How much do the electrons of Am³⁵⁺ repel?

The americium ion Am³⁵⁺ has 60 electrons and a fixed nucleus, with H = Σᵢ(−½∇ᵢ² − 95/rᵢ) + W (continuum, nonrelativistic, atomic units), where W sums 1/rᵢⱼ over 1770 pairs. Bound ⟨W⟩ and ⟨Σ1/rᵢ⟩ in an exact ground state, of energy E.

Bounds are rounded outwards (lower ones down, upper ones up). The gap and percentages come from the printed numbers.

The Hartree–Fock determinant [Kr] 4d¹⁰ 4f¹⁴ ¹S gives E ≤ −27120. So for any number t, a lower bound L on H + tW gives, in the ground state, t⟨W⟩ ≥ L − E ≥ L + 27120. Smearing the 60 electrons to Gaussians of width s lowers their repulsion, and their difference from a screening charge (charges q shaped like exp(−r²/a²)) has a positive Coulomb energy. Dropping that square gives Onsager's inequality W ≥ Σᵢu(rᵢ) − D, with u(r) = maxₛ[Σq erf(r/√(a² + s²))/r − 1/(√(2π)s)] and D = ΣΣqq′/√(π(a² + a′²)). That leaves independent electrons, whose lowest levels we add up. At t = 0, (q, a) = (1.6, 0.015), (5.9, 0.043), (15.8, 0.11), (36.5, 0.28) gives D ≤ 7831.99 (the unrounded sum of self-energies near 68.1, 323, 905, 1898 and cross terms near 234, 257, 235, 891, 858, 2163). At a few radii, with one term for each Gaussian and the smeared electron's self-energy last, adding the terms as rounded:

r | best s | u(r) | screened charge 95 − ru
0.01 | 0.011 | 88 + 147 + 161 + 147 − 36 = 507 | 89.9
0.02 | 0.014 | 67 + 138 + 159 + 147 − 28 = 483 | 85.3
0.05 | 0.022 | 31.7 + 101.1 + 149.0 + 145.1 − 18.1 = 408.8 | 74.6
0.1 | 0.036 | 16.0 + 58.3 + 123.0 + 140.0 − 11.1 = 326.2 | 62.4
0.2 | 0.061 | 8.0 + 29.5 + 77.1 + 123.4 − 6.5 = 231.5 | 48.7
0.5 | 0.15 | 3.20 + 11.80 + 31.60 + 71.10 − 2.66 = 115.04 | 37.5
1 | 0.40 | 1.60 + 5.90 + 15.79 + 36.36 − 1.00 = 58.65 | 36.4

Lower bounds on the filled levels of −½∇² − 95/r + u are 1s² −4020.64, 2s² −741.96, 2p⁶ −722.11, 3s² −220.95, 3p⁶ −210.77, 3d¹⁰ −191.31, 4s² −86.06, 4p⁶ −81.19, 4d¹⁰ −71.96, 4f¹⁴ −59.11, so E ≥ −19683.88 − 7831.99 ≥ −27516. That gap, 396 or 1.5% of the upper bound's size, gets divided by t, so t can't be small, while a large t distorts the atom.

The ground state's kinetic energy is |E| (virial theorem), so rescaling it gives the sharper 2|E| − t⟨W⟩ ≤ 2√(|E||L|). As |E| − √(|E||L|) grows with |E| here, 27120 may stand for |E|. The table shows both versions.

t | L | ⟨W⟩, plain | ⟨W⟩, rescaled
−1 | −36100 | ≤ 8980 | ≤ 8339
−0.95 | −35613 | ≤ 8940 | ≤ 8333
−0.7 | −33266 | ≤ 8780 | ≤ 8333
−0.5 | −31498 | ≤ 8756 | ≤ 8429
−0.3 | −29828 | ≤ 9027 | ≤ 8812
−0.2 | −29031 | ≤ 9555 | ≤ 9393
−0.1 | −28261 | ≤ 11410 | ≤ 11293
0.1 | −26800 | ≥ 3200 | ≥ 3209
0.2 | −26111 | ≥ 5045 | ≥ 5092
0.3 | −25451 | ≥ 5563 | ≥ 5651
0.5 | −24244 | ≥ 5752 | ≥ 5913
0.7 | −23194 | ≥ 5608 | ≥ 5827
1 | −21929 | ≥ 5191 | ≥ 5466

At t = −0.95, with u and D multiplied by 0.05, (q, a) = (1.7, 0.015), (5.8, 0.042), (16, 0.098), (36.2, 0.19) gives 0.05D ≤ 518.51 (the unrounded sum of self-energies near 3.84, 16.0, 52.1, 138 and cross terms near 12.5, 15.5, 18.2, 49.1, 60.9, 153) and, per electron, the lower bounds 1s² −4483.24, 2s² −1104.87, 2p⁶ −1103.67, 3s² −484.50, 3p⁶ −483.77, 3d¹⁰ −482.40, 4s² −270.23, 4p⁶ −269.80, 4d¹⁰ −269.01, 4f¹⁴ −267.94, so H + tW ≥ −35094.38 − 518.51 ≥ −35613. Hence ⟨W⟩ ≤ 2(27120 − √(27120 × 35613))/(−0.95) ≤ 8333.

At t = 0.5, with u and D multiplied by 1.5, (q, a) = (3.8, 0.023), (14.3, 0.084), (22.6, 0.25), (18.7, 0.62) gives 1.5D ≤ 9088.98 (the unrounded sum of self-energies near 376, 1457, 1223, 338 and cross terms near 1056, 579, 194, 2074, 723, 1070) and, per electron, the lower bounds 1s² −3859.49, 2s² −624.05, 2p⁶ −596.48, 3s² −142.83, 3p⁶ −130.06, 3d¹⁰ −105.61, 4s² −31.99, 4p⁶ −26.87, 4d¹⁰ −17.53, 5s² −7.43, 4f⁶ −5.90, 5p⁶ −5.90, so H + tW ≥ −15154.24 − 9088.98 ≥ −24244. Hence ⟨W⟩ ≥ 2(27120 − √(27120 × 24244))/0.5 ≥ 5913.

So 5913 ≤ ⟨W⟩ ≤ 8333, around the determinant's 7588. The width is 32% of that value and 6.1 times the energy gap, and rescaling removed 19% of the plain interval. The virial theorem also gives 95⟨Σ1/rᵢ⟩ = ⟨W⟩ + 2|E|, so ⟨Σ1/rᵢ⟩ is between (5913 + 54240)/95 ≥ 633 and (8333 + 55032)/95 ≤ 667. The determinant has 2 × 94.4 + 2 × 22.5 + 6 × 22.5 + 2 × 8.9 + 6 × 8.8 + 10 × 8.8 + 2 × 4.1 + 6 × 4.0 + 10 × 3.9 + 14 × 3.7 ≈ 650, subshell by subshell. The ratio of repulsion to nuclear attraction, ⟨W⟩/(⟨W⟩ + 2|E|), lies between 0.097 and 0.134.